Which orbitals need the T2′ condition

Example 1: the hydroperoxide ion, in 6-31G

The hydroperoxide ion (HO₂⁻, SMILES O[O-], with its heavy atoms numbered from the left). Its nuclei are fixed at these points, in Å:
O1 0.119 0.667 0
O2 −0.018 −0.783 0
H −0.807 0.93 0
We keep 14 electrons in 18 localized RHF/6-31G orbitals, and freeze 4 core electrons. Filled in Hartree–Fock: 1 = sp(O1), 2 = pz(O1), 3 = σ(O1–O2), 4 = σ(O1–H), 5 = s(O2), 6 = p(O2), 7 = pz(O2). Empty: 8 = σ*(O1–O2), 9 = σ*(O1–H). Outer (empty, and beyond the valence shells): 10–13 = s, px, py, pz on O1; 14–17 = s, px, py, pz on O2; 18 = s on H.

H is the Hamiltonian in these orbitals, defined by its integrals rounded to doubles, and E₀ is its lowest singlet energy, in this finite basis and not the continuum. Energies are in millihartree, measured from the Hartree–Fock energy, rounded to −150.09137 hartree. Hartree–Fock means the solution that our iterations reach, which need not be the lowest. Bounds are proved, rounding errors included, and other numbers are only computed. The bounds are rounded outwards, and the windows between them come from the printed numbers, as do percentages. A solve can stop short of its optimum, usually by under 0.1 millihartree, so two solves of the same program can differ slightly.

A lower bound L comes from a semidefinite program that writes H − L as a sum of squares, plus terms that vanish at this electron number and spin. The P, Q and G conditions supply the squares O†O in which O is a sum of terms a_p a_q (P), of terms a†_p a†_q (Q), or of terms a†_p a_q and a constant (G). The T2′ condition supplies (C + u)†(C + u) + (C + v)(C + v)†, whose three-body parts cancel. Here C is a sum of cubic terms a†_p a_q a_r, and u and v are sums of single annihilators. We use the doublet part of T2′, in which C has spin ½ and is a sum of terms E_pq a_r, where E_pq = a†_p↑ a_q↑ + a†_p↓ a_q↓. The dual program minimizes the energy over one- and two-electron density matrices that give the vanishing terms a zero mean and no allowed square a negative one. No real state need have these relaxed density matrices. A square's mean is a quadratic form in its coefficients, so each condition says that this form's matrix has no negative eigenvalue. To write it, we normal-order the terms with respect to Hartree–Fock, and count distinct products of spin-orbital operators as orthonormal.

An upper bound comes from a trial state, for which we try two or more choices of orbitals and starting point, suggested by a rough solve with T2′, and keep the most promising. Apart from the bound, we compute the state's second-order perturbation correction, from a random sample of its terms if there are too many to sum.

A selected-CI trial state of about 2 million determinants in localized orbitals gives E₀ ≤ −255.8, and second-order perturbation theory would lower its energy by 0.06. P, Q and G give E₀ ≥ −305.0, so the window between the bounds is 49.2 wide.

The whole T2′ matrix has rows for 18³ = 5832 index triples pqr. It gives E₀ ≥ −257.3, a window of 1.5. To see which orbitals it needs, we now allow only the triples with all three indices in a set A, and let u and v range over all orbitals. Each round tries adding each group of orbitals to A, and keeps the change that gains most. We stop once we have 94% of the whole matrix's gain or 70% of its triples, or when only one group is left. A group's change in occupation is the sum of |occupation − Hartree–Fock occupation| over its orbitals.
group | orbitals | change in occupation in the trial state | in the relaxed density matrices of P, Q and G
sp(O1) | 1 | 0.020 | 0.029
pz(O1) | 2 | 0.020 | 0.037
σ(O1–O2) | 3, 8 | 0.129 | 0.162
σ(O1–H) | 4, 9 | 0.061 | 0.091
s(O2) | 5 | 0.019 | 0.024
p(O2) | 6 | 0.022 | 0.039
pz(O2) | 7 | 0.022 | 0.048
outer s(O1) | 10 | 0.007 | 0.011
outer p(O1) | 11–13 | 0.035 | 0.045
outer s(O2) | 14 | 0.010 | 0.015
outer p(O2) | 15–17 | 0.042 | 0.052
outer(H) | 18 | 0.002 | 0.010

Before trying a change, we find the lowest and the fifth-lowest eigenvalue of the enlarged T2′ matrix at the present relaxed density matrices, in thousandths. A negative eigenvalue is a violation, and any above −0.05 is shown as 0. We also find the excess pair energy: how much lower the relaxed density matrices put the mean of H's double excitations ij → ab, from occupied to empty orbitals, than the trial state does. It counts the excitations whose four indices would contain an allowed triple for the first time. We leave it out where it is negligible for every change, and altogether if the relaxed one-electron density matrix, with either none or all of the triples, is far from the trial state's.

We start with σ(O1–O2) and σ(O1–H), where the trial state changes the occupations most. That allows 4³ = 64 triples and gives E₀ ≥ −305.0, a window of 49.2.

Round 1, with A = {3, 4, 8, 9}.
change | new triples | lowest eigenvalue | fifth | excess pair energy
sp(O1) | 61 | −3.7 | −1.2 | 2.7
pz(O1) | 61 | −0.4 | 0 | 3.2
s(O2) | 61 | −1.3 | 0 | 2.9
p(O2) | 61 | −0.7 | 0 | 1.7
pz(O2) | 61 | −0.7 | 0 | 1.5
outer s(O1) | 61 | −0.7 | 0 | 0.5
outer p(O1) | 279 | −2.8 | −0.9 | 6.9
outer s(O2) | 61 | −0.4 | 0 | 0.0
outer p(O2) | 279 | −0.8 | 0 | 3.9
outer(H) | 61 | −1.0 | 0 | 1.8
Gains (here and below, from the unrounded bounds), largest first: outer p(O1) 0.62, sp(O1) 0.44, outer(H) 0.12, s(O2) 0.07, outer s(O1) 0.07, p(O2) 0.06, outer p(O2) 0.06, pz(O1) 0.04, outer s(O2) 0.04, pz(O2) 0.03.
We add outer p(O1), which allows 7³ = 343 triples and gives E₀ ≥ −304.3, a window of 48.5.

Round 2, with A = {3, 4, 8, 9, 11–13}.
change | new triples | lowest eigenvalue | fifth | excess pair energy
sp(O1) | 169 | −4.7 | −2.6 | 6.9
pz(O1) | 169 | −2.6 | −1.3 | 3.5
s(O2) | 169 | −1.5 | −0.7 | 3.8
p(O2) | 169 | −1.1 | −0.5 | 2.2
pz(O2) | 169 | −1.4 | −0.2 | 1.7
outer s(O1) | 169 | −1.6 | −0.5 | 1.3
outer s(O2) | 169 | −0.7 | −0.3 | 0.2
outer p(O2) | 657 | −1.3 | −0.5 | 4.3
outer(H) | 169 | −2.1 | −0.8 | 1.6
Gains, largest first: sp(O1) 2.1, pz(O1) 1.1, outer(H) 1.0, outer s(O1) 0.72, outer p(O2) 0.35, s(O2) 0.27, p(O2) 0.24, outer s(O2) 0.15, pz(O2) 0.14.
We add sp(O1), which allows 8³ = 512 triples and gives E₀ ≥ −302.3, a window of 46.5.

Round 3, with A = {1, 3, 4, 8, 9, 11–13}.
change | new triples | lowest eigenvalue | fifth | excess pair energy
pz(O1) | 217 | −3.5 | −2.0 | 4.1
s(O2) | 217 | −2.6 | −1.3 | 3.8
p(O2) | 217 | −2.3 | −1.6 | 2.4
pz(O2) | 217 | −1.9 | −0.6 | 1.7
outer s(O1) | 217 | −3.4 | −2.0 | 2.4
outer s(O2) | 217 | −1.1 | −0.5 | 0.2
outer p(O2) | 819 | −2.1 | −1.2 | 4.3
outer(H) | 217 | −2.4 | −1.2 | 1.6
Gains, largest first: outer s(O1) 3.2, pz(O1) 2.5, outer(H) 1.9, outer p(O2) 1.0, p(O2) 0.81, s(O2) 0.76, outer s(O2) 0.37, pz(O2) 0.26.
We add outer s(O1), which allows 9³ = 729 triples and gives E₀ ≥ −299.0, a window of 43.2.

Round 4, with A = {1, 3, 4, 8–13}.
change | new triples | lowest eigenvalue | fifth | excess pair energy
pz(O1) | 271 | −4.3 | −2.4 | 3.4
s(O2) | 271 | −2.8 | −1.5 | 3.7
p(O2) | 271 | −2.4 | −1.6 | 2.3
pz(O2) | 271 | −1.9 | −0.7 | 1.9
outer s(O2) | 271 | −1.4 | −0.8 | 0.1
outer p(O2) | 999 | −2.8 | −1.5 | 4.4
outer(H) | 271 | −2.6 | −1.4 | 1.6
Gains, largest first: pz(O1) 4.8, outer(H) 2.6, outer p(O2) 1.8, s(O2) 1.3, p(O2) 1.1, outer s(O2) 0.80, pz(O2) 0.37.
We add pz(O1), which allows 10³ = 1000 triples and gives E₀ ≥ −294.3, a window of 38.5.

Round 5, with A = {1–4, 8–13}.
change | new triples | lowest eigenvalue | fifth | excess pair energy
s(O2) | 331 | −3.3 | −2.0 | 3.6
p(O2) | 331 | −2.3 | −1.3 | 2.3
pz(O2) | 331 | −2.6 | −1.4 | 2.0
outer s(O2) | 331 | −1.5 | −0.8 | 0.2
outer p(O2) | 1197 | −4.3 | −2.5 | 3.7
outer(H) | 331 | −2.6 | −1.4 | 1.7
Gains, largest first: outer p(O2) 3.6, outer(H) 3.4, s(O2) 2.8, p(O2) 1.7, pz(O2) 1.7, outer s(O2) 1.2.
We add outer p(O2), which allows 13³ = 2197 triples and gives E₀ ≥ −290.6, a window of 34.8.

Round 6, with A = {1–4, 8–13, 15–17}.
change | new triples | lowest eigenvalue | fifth | excess pair energy
s(O2) | 547 | −5.8 | −2.5 | 7.0
p(O2) | 547 | −3.3 | −2.0 | 2.5
pz(O2) | 547 | −3.3 | −2.2 | 2.2
outer s(O2) | 547 | −2.5 | −1.3 | 1.3
outer(H) | 547 | −2.8 | −1.6 | 1.7
Gains, largest first: s(O2) 4.7, outer(H) 4.5, p(O2) 3.0, pz(O2) 2.9, outer s(O2) 2.7.
We add s(O2), which allows 14³ = 2744 triples and gives E₀ ≥ −286.0, a window of 30.2.

Round 7, with A = {1–5, 8–13, 15–17}.
change | new triples | lowest eigenvalue | fifth | excess pair energy
p(O2) | 631 | −3.8 | −2.8 | 4.3
pz(O2) | 631 | −3.5 | −2.5 | 4.1
outer s(O2) | 631 | −4.5 | −2.4 | 5.4
outer(H) | 631 | −2.9 | −1.8 | 1.7
Gains, largest first: outer s(O2) 5.8, outer(H) 5.1, p(O2) 4.7, pz(O2) 4.4.
We add outer s(O2), which allows 15³ = 3375 triples and gives E₀ ≥ −280.1, a window of 24.3.

Round 8, with A = {1–5, 8–17}.
change | new triples | lowest eigenvalue | fifth | excess pair energy
p(O2) | 721 | −4.6 | −2.8 | 3.1
pz(O2) | 721 | −3.7 | −2.8 | 3.0
outer(H) | 721 | −3.1 | −1.9 | 1.8
Gains, largest first: p(O2) 6.8, pz(O2) 6.4, outer(H) 5.9.
We add p(O2), which allows 16³ = 4096 triples and gives E₀ ≥ −273.3, a window of 17.5.

So 70% of the triples gain 31.7 of the possible 47.7, or 66%.

Example 2: hydrogen peroxide with its O1–O2 bond stretched to 2.00 Å, in 6-31G

The definitions and methods carry over from above, with every symbol now referring to this example.

Hydrogen peroxide (H₂O₂, SMILES OO, with its heavy atoms numbered from the left), with its O1–O2 bond stretched from 1.42 to 2.00 Å. Its nuclei are fixed at these points, in Å:
O1 0.203 0.979 0
O2 −0.203 −0.979 0
H3 −0.681 1.369 0
H4 0.681 −1.369 0
We keep 14 electrons in 20 localized RHF/6-31G orbitals, and freeze 4 core electrons. Filled in Hartree–Fock: 1 = sp(O1), 2 = pz(O1), 3 = σ(O1–O2), 4 = σ(O1–H3), 5 = sp(O2), 6 = pz(O2), 7 = σ(O2–H4). Empty: 8 = σ*(O1–O2), 9 = σ*(O1–H3), 10 = σ*(O2–H4). Outer (empty, and beyond the valence shells): 11–14 = s, px, py, pz on O1; 15–18 = s, px, py, pz on O2; 19 = s on H3; 20 = s on H4.

Energies are in millihartree, measured from the Hartree–Fock energy, rounded to −150.62261 hartree.

A selected-CI trial state of about 1 million determinants in localized orbitals gives E₀ ≤ −333.1, and second-order perturbation theory would lower its energy by 0.25. P, Q and G give E₀ ≥ −387.8, so the window between the bounds is 54.7 wide.

The whole T2′ matrix has rows for 20³ = 8000 index triples pqr. It gives E₀ ≥ −335.4, a window of 2.3. To see which orbitals it needs, we now allow only the triples with all three indices in a set A, and let u and v range over all orbitals. Each round tries adding each group of orbitals to A, and also loosening the rule so that a triple needs one index fewer in A, and keeps the change that gains most per new triple.
group | orbitals | change in occupation in the trial state | in the relaxed density matrices of P, Q and G
sp(O1) | 1 | 0.028 | 0.037
pz(O1) | 2 | 0.021 | 0.092
σ(O1–O2) | 3, 8 | 0.676 | 0.766
σ(O1–H3) | 4, 9 | 0.057 | 0.073
sp(O2) | 5 | 0.028 | 0.037
pz(O2) | 6 | 0.021 | 0.092
σ(O2–H4) | 7, 10 | 0.057 | 0.073
outer s(O1) | 11 | 0.008 | 0.011
outer p(O1) | 12–14 | 0.034 | 0.044
outer s(O2) | 15 | 0.008 | 0.011
outer p(O2) | 16–18 | 0.034 | 0.044
outer(H3) | 19 | 0.002 | 0.004
outer(H4) | 20 | 0.002 | 0.004

We start with σ(O1–O2) and σ(O1–H3), where the trial state changes the occupations most. That allows 4³ = 64 triples and gives E₀ ≥ −387.6, a window of 54.5.

Round 1, with A = {3, 4, 8, 9}.
change | new triples | lowest eigenvalue | fifth | excess pair energy
sp(O1) | 61 | −2.5 | −1.5 | 2.0
pz(O1) | 61 | −0.5 | 0 | 2.7
sp(O2) | 61 | −0.4 | 0 | 2.4
pz(O2) | 61 | −1.8 | −0.1 | 1.2
σ(O2–H4) | 152 | −4.6 | −1.2 | 6.2
outer s(O1) | 61 | −0.6 | 0 | −0.4
outer p(O1) | 279 | −2.0 | −1.1 | 6.4
outer s(O2) | 61 | −0.2 | 0 | 0.2
outer p(O2) | 279 | −0.6 | 0 | 3.8
outer(H3) | 61 | −0.6 | 0 | 1.1
outer(H4) | 61 | −0.1 | 0 | 0.4
looser rule | 768 | −5.1 | −3.3 | 11.5
Gains (here and below, from the unrounded bounds), largest first: looser rule 3.1, sp(O1) 0.91, outer p(O1) 0.64, σ(O2–H4) 0.24, outer(H3) 0.10, outer s(O1) 0.08, pz(O1) 0.06, outer p(O2) 0.06, sp(O2) 0.03, pz(O2) 0.03, outer s(O2) 0.02, outer(H4) 0.01.
We add sp(O1), which allows 5³ = 125 triples and gives E₀ ≥ −386.7, a window of 53.6.

Round 2, with A = {1, 3, 4, 8, 9}.
change | new triples | lowest eigenvalue | fifth | excess pair energy
pz(O1) | 91 | −1.3 | −0.3 | 3.3
sp(O2) | 91 | −0.9 | −0.4 | 2.5
pz(O2) | 91 | −2.9 | −0.2 | 1.3
σ(O2–H4) | 218 | −5.1 | −1.7 | 6.2
outer s(O1) | 91 | −1.9 | −0.9 | 3.8
outer p(O1) | 387 | −3.5 | −2.3 | 9.7
outer s(O2) | 91 | −0.4 | −0.2 | 0.1
outer p(O2) | 387 | −1.5 | −0.6 | 3.8
outer(H3) | 91 | −1.0 | −0.5 | 1.1
outer(H4) | 91 | −0.2 | −0.1 | 0.3
looser rule | 1125 | −6.3 | −4.2 | 15.4
Gains, largest first: looser rule 6.5, outer p(O1) 2.4, outer s(O1) 0.75, outer(H3) 0.72, pz(O1) 0.54, σ(O2–H4) 0.46, outer p(O2) 0.40, sp(O2) 0.16, pz(O2) 0.16, outer s(O2) 0.13, outer(H4) 0.07.
We add outer s(O1), which allows 6³ = 216 triples and gives E₀ ≥ −385.9, a window of 52.8.

Round 3, with A = {1, 3, 4, 8, 9, 11}.
change | new triples | lowest eigenvalue | fifth | excess pair energy
pz(O1) | 127 | −1.5 | −0.4 | 5.2
sp(O2) | 127 | −1.0 | −0.6 | 2.5
pz(O2) | 127 | −2.5 | −0.3 | 1.3
σ(O2–H4) | 296 | −5.3 | −2.0 | 6.2
outer p(O1) | 513 | −4.7 | −2.9 | 8.4
outer s(O2) | 127 | −0.5 | −0.1 | 0.1
outer p(O2) | 513 | −1.8 | −0.6 | 3.7
outer(H3) | 127 | −1.1 | −0.5 | 1.1
outer(H4) | 127 | −0.3 | −0.1 | 0.3
looser rule | 1512 | −6.7 | −4.1 | 13.9
Gains, largest first: looser rule 7.9, outer p(O1) 5.2, outer(H3) 0.98, pz(O1) 0.75, σ(O2–H4) 0.64, outer p(O2) 0.63, sp(O2) 0.30, outer s(O2) 0.22, pz(O2) 0.20, outer(H4) 0.11.
We add outer p(O1), which allows 9³ = 729 triples and gives E₀ ≥ −380.7, a window of 47.6.

Round 4, with A = {1, 3, 4, 8, 9, 11–14}.
change | new triples | lowest eigenvalue | fifth | excess pair energy
pz(O1) | 271 | −3.7 | −2.2 | 2.5
sp(O2) | 271 | −1.6 | −0.8 | 2.9
pz(O2) | 271 | −1.6 | −0.6 | 1.2
σ(O2–H4) | 602 | −5.9 | −3.0 | 6.5
outer s(O2) | 271 | −0.9 | −0.3 | 0.1
outer p(O2) | 999 | −2.7 | −1.1 | 4.0
outer(H3) | 271 | −1.7 | −0.9 | 1.2
outer(H4) | 271 | −0.5 | −0.2 | 0.3
looser rule | 2673 | −7.3 | −4.5 | 8.6
Gains, largest first: looser rule 12.6, pz(O1) 7.2, outer(H3) 2.0, outer p(O2) 1.7, σ(O2–H4) 1.3, sp(O2) 0.86, outer s(O2) 0.55, pz(O2) 0.44, outer(H4) 0.32.
We add pz(O1), which allows 10³ = 1000 triples and gives E₀ ≥ −373.5, a window of 40.4.

Round 5, with A = {1–4, 8, 9, 11–14}.
change | new triples | lowest eigenvalue | fifth | excess pair energy
sp(O2) | 331 | −2.3 | −1.0 | 3.1
pz(O2) | 331 | −4.9 | −2.5 | 1.3
σ(O2–H4) | 728 | −6.2 | −3.5 | 6.6
outer s(O2) | 331 | −1.0 | −0.4 | 0.3
outer p(O2) | 1197 | −3.6 | −2.4 | 3.4
outer(H3) | 331 | −1.7 | −0.9 | 1.2
outer(H4) | 331 | −0.5 | −0.2 | 0.4
looser rule | 3000 | −9.9 | −6.4 | 6.8
Gains, largest first: looser rule 10.9, outer p(O2) 2.9, outer(H3) 2.4, σ(O2–H4) 1.9, sp(O2) 1.5, pz(O2) 1.4, outer s(O2) 0.78, outer(H4) 0.49.
We add outer(H3), which allows 11³ = 1331 triples and gives E₀ ≥ −371.1, a window of 38.0.

Round 6, with A = {1–4, 8, 9, 11–14, 19}.
change | new triples | lowest eigenvalue | fifth | excess pair energy
sp(O2) | 397 | −2.3 | −1.1 | 3.0
pz(O2) | 397 | −4.4 | −2.3 | 1.4
σ(O2–H4) | 866 | −6.3 | −3.6 | 6.6
outer s(O2) | 397 | −1.0 | −0.4 | 0.3
outer p(O2) | 1413 | −3.7 | −2.4 | 3.4
outer(H4) | 397 | −0.6 | −0.3 | 0.4
looser rule | 3267 | −9.8 | −6.2 | 5.8
Gains, largest first: looser rule 9.4, outer p(O2) 3.3, σ(O2–H4) 2.2, sp(O2) 1.7, pz(O2) 1.5, outer s(O2) 0.85, outer(H4) 0.55.
We add sp(O2), which allows 12³ = 1728 triples and gives E₀ ≥ −369.4, a window of 36.3.

Round 7, with A = {1–5, 8, 9, 11–14, 19}.
change | new triples | lowest eigenvalue | fifth | excess pair energy
pz(O2) | 469 | −6.3 | −3.7 | 1.4
σ(O2–H4) | 1016 | −7.7 | −5.1 | 5.6
outer s(O2) | 469 | −1.4 | −0.5 | 3.1
outer p(O2) | 1647 | −4.2 | −2.5 | 7.6
outer(H4) | 469 | −0.8 | −0.3 | 0.5
looser rule | 3456 | −10.4 | −6.5 | 9.2
Gains, largest first: looser rule 10.6, σ(O2–H4) 4.8, outer p(O2) 4.2, pz(O2) 2.0, outer s(O2) 1.1, outer(H4) 0.68.
We add σ(O2–H4), which allows 14³ = 2744 triples and gives E₀ ≥ −364.6, a window of 31.5.

Round 8, with A = {1–5, 7–14, 19}.
change | new triples | lowest eigenvalue | fifth | excess pair energy
pz(O2) | 631 | −7.1 | −3.8 | 3.5
outer s(O2) | 631 | −2.5 | −1.3 | 3.7
outer p(O2) | 2169 | −6.0 | −3.8 | 9.8
outer(H4) | 631 | −1.5 | −0.6 | 1.2
looser rule | 3528 | −11.4 | −6.1 | 10.5
Gains, largest first: looser rule 14.5, outer p(O2) 8.3, pz(O2) 3.2, outer s(O2) 2.5, outer(H4) 1.9.
We add pz(O2), which allows 15³ = 3375 triples and gives E₀ ≥ −361.3, a window of 28.2.

Round 9, with A = {1–14, 19}.
change | new triples | lowest eigenvalue | fifth | excess pair energy
outer s(O2) | 721 | −2.5 | −1.3 | 5.6
outer p(O2) | 2457 | −8.1 | −5.2 | 9.7
outer(H4) | 721 | −1.7 | −0.6 | 1.2
looser rule | 3375 | −9.6 | −6.3 | 11.3
Gains, largest first: looser rule 23.0, outer p(O2) 13.4, outer s(O2) 2.9, outer(H4) 2.1.
We loosen the rule to at least two indices in A, which allows 15³ + 3·15²·5 = 6750 triples and gives E₀ ≥ −338.3, a window of 5.2.

So 84% of the triples gain 49.5 of the possible 52.4, or 94%.